Order of two Bloch levels at Z in an orthorhombic lattice with space group Pccn

A particle in the infinite continuum has H = −∇² + V, with

V = C₁ − C₂ − C₃
C₁ = sin x sin y
C₂ = cos x cos y cos z
C₃ = cos x sin 2y sin z

The coordinates are the phases bᵢ·r of the cell's reciprocal basis, so ∇² = ∂x² + 0.75∂y² + 1.25∂z², with energies in units of ħ²b₁²/2m. Reciprocal vectors G = (h, j, l) have integer entries, and |G|² = h² + 0.75j² + 1.25l².

At Bloch vector k = (0, 0, 1/2), sector A is odd under (x, y, z) → (−x, −y, −z) and (x + π, y + π, −z). Sector B is odd under (x + π, y + π, −z) and (−x + π, −y + π, z). Bound their lowest levels, E_A and E_B, and Δ = E_B − E_A.

Bounds are rounded outwards (lower ones down, upper ones up), and each term in a sum's upper bound is rounded up. Percentages, and bounds on Δ for this V, come from the printed numbers.

Term by term V ≥ −(1×1 + 1×1 + 1×1) = −3, and subdividing the cell proves V ≥ v = −1.42.

Sector A has symmetrized waves of kinetic energy 0.3125, 1.0625, 1.3125, …, of which nine are needed.

function | kinetic energy t | mean square
f₁ = sin(z/2) | 0.3125 | 1/2
f₂ = cos(x + y) sin(z/2) | 2.0625 | 1/4
f₃ = cos(x − y) sin(z/2) | 2.0625 | 1/4
f₄ = sin(x + 2y) cos(z/2) | 4.3125 | 1/4
f₅ = sin(x − 2y) cos(z/2) | 4.3125 | 1/4
f₆ = cos(x + y) sin(3z/2) | 4.5625 | 1/4
f₇ = cos(x − y) sin(3z/2) | 4.5625 | 1/4
f₈ = sin(x + 2y) cos(3z/2) | 6.8125 | 1/4
f₉ = sin(x − 2y) cos(3z/2) | 6.8125 | 1/4

C₁f₁ = −(1/2) f₂ + (1/2) f₃
C₂f₁ = −(1/4) f₂ − (1/4) f₃ + (1/4) f₆ + (1/4) f₇
C₃f₁ = (1/4) f₄ − (1/4) f₅ − (1/4) f₈ + (1/4) f₉
Vf₁ = −0.25 f₂ + 0.75 f₃ − 0.25 f₄ + 0.25 f₅ − 0.25 f₆ − 0.25 f₇ + 0.25 f₈ − 0.25 f₉

So f₁ has energy θ = 0.3125, and squared couplings (after normalization) w₂ = 0.25²/2 = 0.03125, w₃ = 0.75²/2 = 0.28125, w₄ = 0.25²/2 = 0.03125, w₅ = 0.25²/2 = 0.03125, w₆ = 0.25²/2 = 0.03125, w₇ = 0.25²/2 = 0.03125, w₈ = 0.25²/2 = 0.03125 and w₉ = 0.25²/2 = 0.03125. Orthogonal to f₁, H ≥ t + v ≥ 1.0625 − 1.42 = −0.3575. By the Schur complement, any E below −0.3575 with Σ w/(t + v − E) ≤ θ − E is a lower bound. At E = −0.36 the sum is 0.3125/1.0025 + 0.0625/3.2525 + 0.0625/3.5025 + 0.0625/5.7525 ≤ 0.312 + 0.020 + 0.018 + 0.011 = 0.361, and θ − E = 0.6725, so E_A ≥ −0.36. Temple's inequality gives nothing from f₁, since −0.3575, the bound on the sector's second level, doesn't exceed θ. V averages 0 in f₃, so f₁ + u f₃ has energy (0.3125 + 0.75 u + 1.03125 u²)/(1 + 0.5 u²), and u = −0.4 gives E_A ≤ 0.17.

Sector B starts at t = 1.0625, 1.3125, 2.0625, …, of which 15 are needed.

function | t | mean square
g₁ = cos y cos(z/2) | 1.0625 | 1/4
g₂ = cos x cos(z/2) | 1.3125 | 1/4
g₃ = sin(x + y) sin(z/2) | 2.0625 | 1/4
g₄ = sin(x − y) sin(z/2) | 2.0625 | 1/4
g₅ = cos x cos(3z/2) | 3.8125 | 1/4
g₆ = cos(x + 2y) cos(z/2) | 4.3125 | 1/4
g₇ = cos(x − 2y) cos(z/2) | 4.3125 | 1/4
g₈ = sin(x + y) sin(3z/2) | 4.5625 | 1/4
g₉ = sin(x − y) sin(3z/2) | 4.5625 | 1/4
g₁₀ = cos(x + 2y) cos(3z/2) | 6.8125 | 1/4
g₁₁ = cos(x − 2y) cos(3z/2) | 6.8125 | 1/4
g₁₂ = sin(x + 3y) sin(z/2) | 8.0625 | 1/4
g₁₃ = sin(x − 3y) sin(z/2) | 8.0625 | 1/4
g₁₄ = sin(x + 3y) sin(3z/2) | 10.5625 | 1/4
g₁₅ = sin(x − 3y) sin(3z/2) | 10.5625 | 1/4

C₁g₁ = −(1/4) g₆ + (1/4) g₇
C₂g₁ = (1/4) g₂ + (1/4) g₅ + (1/8) g₆ + (1/8) g₇ + (1/8) g₁₀ + (1/8) g₁₁
C₃g₁ = (1/8) g₃ − (1/8) g₄ + (1/8) g₈ − (1/8) g₉ + (1/8) g₁₂ − (1/8) g₁₃ + (1/8) g₁₄ − (1/8) g₁₅
Vg₁ = −0.25 g₂ − 0.125 g₃ + 0.125 g₄ − 0.25 g₅ − 0.375 g₆ + 0.125 g₇ − 0.125 g₈ + 0.125 g₉ − 0.125 g₁₀ − 0.125 g₁₁ − 0.125 g₁₂ + 0.125 g₁₃ − 0.125 g₁₄ + 0.125 g₁₅

Here θ = 1.0625, and w₂ = 0.25² = 0.0625, w₃ = 0.125² = 0.015625, w₄ = 0.125² = 0.015625, w₅ = 0.25² = 0.0625, w₆ = 0.375² = 0.140625, w₇ = 0.125² = 0.015625, w₈ = 0.125² = 0.015625, w₉ = 0.125² = 0.015625, w₁₀ = 0.125² = 0.015625, w₁₁ = 0.125² = 0.015625, w₁₂ = 0.125² = 0.015625, w₁₃ = 0.125² = 0.015625, w₁₄ = 0.125² = 0.015625 and w₁₅ = 0.125² = 0.015625. E must stay below 1.3125 − 1.42 = −0.1075. At E = −0.17 the sum is 0.0625/0.0625 + 0.03125/0.8125 + 0.0625/2.5625 + 0.15625/3.0625 + 0.03125/3.3125 + 0.03125/5.5625 + 0.03125/6.8125 + 0.03125/9.3125 ≤ 1.000 + 0.039 + 0.025 + 0.052 + 0.010 + 0.006 + 0.005 + 0.004 = 1.141, and θ − E = 1.2325, so E_B ≥ −0.17. Temple fails, as −0.1075 ≤ θ. V averages 0 in g₂, so g₁ + u g₂ has energy (1.0625 − 0.5 u + 1.3125 u²)/(1 + u²), and u = 0.62 gives E_B ≤ 0.91.

So far −0.34 ≤ Δ ≤ 1.27, which leaves the order open. Now let P project on a sector's n functions of least kinetic energy, listed above or not. Ritz's upper bound ignores the rest. Schur's lower bound keeps the couplings to them, but lowers V to −1.42 among them. Aronszajn's lowers W = V + 1.42 ≥ 0 to WP(PWP)⁻¹PW, and also bounds the second level, which Temple's inequality needs.

sector | n | Ritz (upper) | Schur | Aronszajn | Temple | (upper − best lower)/splitting | time
A | 1 | 0.32 | −0.36 | −0.36 | no bound | 99% | 5 ms
A | 3 | 0.32 | −0.14 | −0.06 | −2.32 | 55% | 4 ms
A | 7 | 0.147 | 0.093 | 0.096 | −0.292 | 7.4% | 6 ms
A | 16 | 0.121 | 0.106 | 0.106 | −0.042 | 2.2% | 7 ms
A | 36 | 0.10922 | 0.10869 | 0.10870 | 0.09757 | 0.076% | 10 ms
A | 81 | 0.108769 | 0.108753 | 0.108753 | 0.108220 | 0.0023% | 24 ms
A | 179 | 0.10875465 | 0.10875460 | 0.10875460 | 0.10875237 | 7.3×10⁻⁶% | 87 ms
B | 1 | 1.07 | −0.17 | −0.12 | no bound | 173% | 5 ms
B | 4 | 0.89 | 0.74 | 0.75 | −0.21 | 20% | 4 ms
B | 10 | 0.832 | 0.784 | 0.787 | 0.447 | 6.5% | 4 ms
B | 23 | 0.8044 | 0.7959 | 0.7961 | 0.6838 | 1.2% | 6 ms
B | 51 | 0.79746 | 0.79722 | 0.79723 | 0.79172 | 0.033% | 14 ms
B | 114 | 0.7972559 | 0.7972516 | 0.7972516 | 0.7970762 | 0.00062% | 43 ms

Hence 0.68849695 ≤ Δ ≤ 0.68850130, and A is lower. Among all the levels at this k (uncertified), E_A is shared by bands 1 and 2 and E_B is shared by bands 5 and 6.

First-order perturbation theory gives Δ = 0.75. Second order gives 0.3125 − 0.3125/1.75 − 0.0625/4 − 0.0625/4.25 − 0.0625/6.5 ≈ 0.094 for A, which is provably too low, by about 2.1% of |Δ|. For B it gives 1.0625 − 0.0625/0.25 − 0.03125/1 − 0.0625/2.75 − 0.15625/3.25 − 0.03125/3.5 − 0.03125/5.75 − 0.03125/7 − 0.03125/9.5 ≈ 0.688, which is provably too low, by about 16% of |Δ|.

With λV in place of V, the two unrounded second-order sums predict Δ ≈ 0.75 − 0.1557 λ².

λ | predicted | certified Δ
−1 | 0.594 | [0.688, 0.689]
0.25 | 0.740 | [0.741, 0.742]
0.5 | 0.711 | [0.722, 0.723]
1 | 0.594 | [0.688, 0.689]
2 | 0.127 | [0.672, 0.673]
4 | −1.74 | [0.693, 0.694]